A ground-state bootstrap for a spin-½ chain of period two with XIZ, ZX, X and Z terms

Each cell n ∈ ℤ has two spins ½, with Pauli matrices (Xₙ, Yₙ, Zₙ) and (X′ₙ, Y′ₙ, Z′ₙ), and

H = Σₙ [−X′ₙZ′ₙ₊₁ + ZₙX′ₙ − Xₙ + Zₙ].

Without a trial state, bound ⟨ZₙX′ₙ⟩ and the energy per cell, e, in every translation-invariant ground state.

Bounds are rounded outwards (lower ones down, upper ones up). Widths and percentages come from the printed bounds.

A ground state is stationary and no local operator A can lower its energy, so ⟨[H, A]⟩ = 0 and ⟨A†[H, A]⟩ ≥ 0. For example,

[H, Xₙ] = 2i(Yₙ + YₙX′ₙ),
[H, Zₙ] = 2i(Yₙ),
[H, X′ₙ] = 2i(−X′ₙ₋₁Y′ₙ),
[H, Z′ₙ] = 2i(−ZₙY′ₙ + Y′ₙZ′ₙ₊₁).

A semidefinite program over locally translation-invariant density matrices on four spins (ordered 1, 1′, 2, …) gives only ⟨ZₙX′ₙ⟩ ≥ −1. Each line adds one equation, or the real part of one inequality, rescaled and with its strings translated to the origin. It was picked for its gain and brevity, from up to 12 violated ones tried at that step. Its value at the previous optimum and the program's new bound follow.
- A = Y₁ + 2iZ₁: ⟨5X₁ − Z₁ − Z₁X′₁⟩ ≥ 4 (was 1.00), and now ⟨ZₙX′ₙ⟩ ≥ −0.898.
- A = Z₁Y′₁: ⟨Z′₁ + Y₁Y′₁ + X′₁Z₂X′₂ − Z₁Z′₁Z′₂⟩ = 0 (was −0.90), and now ⟨ZₙX′ₙ⟩ ≥ −0.821.
- A = X₁ − 2iY₁ + 2Z₁: ⟨10X₁ − 7Z₁ − 4X′₁ + 2X₁X′₁ − 5Z₁X′₁⟩ ≥ 12 (was 11.22), and now ⟨ZₙX′ₙ⟩ ≥ −0.791.
- A = X₁Y′₁: ⟨Y₁Y′₁ + X′₁X₂X′₂ − X₁Z′₁Z′₂⟩ = 0 (was 0.54), and now ⟨ZₙX′ₙ⟩ ≥ −0.780.

Starting afresh from ⟨ZₙX′ₙ⟩ ≤ 1:
- A = Y₁ + iZ₁: ⟨2X₁ − Z₁ − Z₁X′₁⟩ ≥ 2 (was −1.00), and now ⟨ZₙX′ₙ⟩ ≤ 0.237.
- A = Y₁X′₁: ⟨X₁ + X₁X′₁ + Z₁X′₁ + X′₁Y₂Y′₂⟩ = 0 (was 0.66), and now ⟨ZₙX′ₙ⟩ ≤ 0.156.
- A = Y′₁: ⟨Z₁Z′₁ + X′₁X′₂ − Z′₁Z′₂⟩ = 0 (was 0.93), and now ⟨ZₙX′ₙ⟩ ≤ 0.112.
- A = Y₁: ⟨X₁ + Z₁ + X₁X′₁⟩ = 0 (was −0.25), and now ⟨ZₙX′ₙ⟩ ≤ 0.075.

Starting afresh from e ≤ 2.733:
- A = X₁ − 2iY₁ + 2Z₁: ⟨10X₁ − 7Z₁ − 4X′₁ + 2X₁X′₁ − 5Z₁X′₁⟩ ≥ 12 (was −16.91), and now e ≤ −0.230.
- A = 3Y′₁ + iZ′₁: ⟨6Z₁ − 6Z′₁ − 10Z₁X′₁ + 19X′₁Z′₂⟩ ≥ 0 (was −24.26), and now e ≤ −0.999.
- A = 3X′₁ − iY′₁: ⟨6X′₁ − Z₁X′₁ + 11X′₁Z′₂⟩ ≥ 0 (was −6.00), and now e ≤ −1.263.

The state may be averaged over complex conjugation and over the Pauli strings that commute with H, which settles many equations. With the remaining ones that fit the window (for single strings A within it), and the inequalities of all A on k adjacent spins, the bounds are as follows. Widths are those of e, relative to the estimate |e| ≈ 2.61794 from the trial state below.

spins | k | equations | ⟨ZₙX′ₙ⟩ | e | width / |e| | time
4 | 1 | 26 | −0.771 to −0.024 | −2.733 to −1.504 | 47% | 0.2 s
5 | 2 | 60 | −0.750 to −0.137 | −2.7147 to −1.736 | 37% | 2 s

A matrix-product state of bond dimension 16 has ⟨ZₙX′ₙ⟩ = −0.7196 and proves e ≤ −2.61794. On five spins:

conditions | ⟨ZₙX′ₙ⟩
equations only | −1 to 1
equations, k = 1 | −0.767 to −0.036
equations, k = 2 | −0.750 to −0.137
e ≤ −2.61794 only | −0.824 to −0.248
equations, k = 2, e ≤ −2.61794 | −0.734 to −0.358

On five spins positivity alone gives e ≥ −2.7274, and commutators raise that to −2.7147, closing about 12% of its gap to −2.61794. Without a trial state, the best bounds are −0.750 ≤ ⟨ZₙX′ₙ⟩ ≤ −0.137 and −2.7147 ≤ e ≤ −1.736. They come from the first table's row for five spins. The programs' certificates are not printed.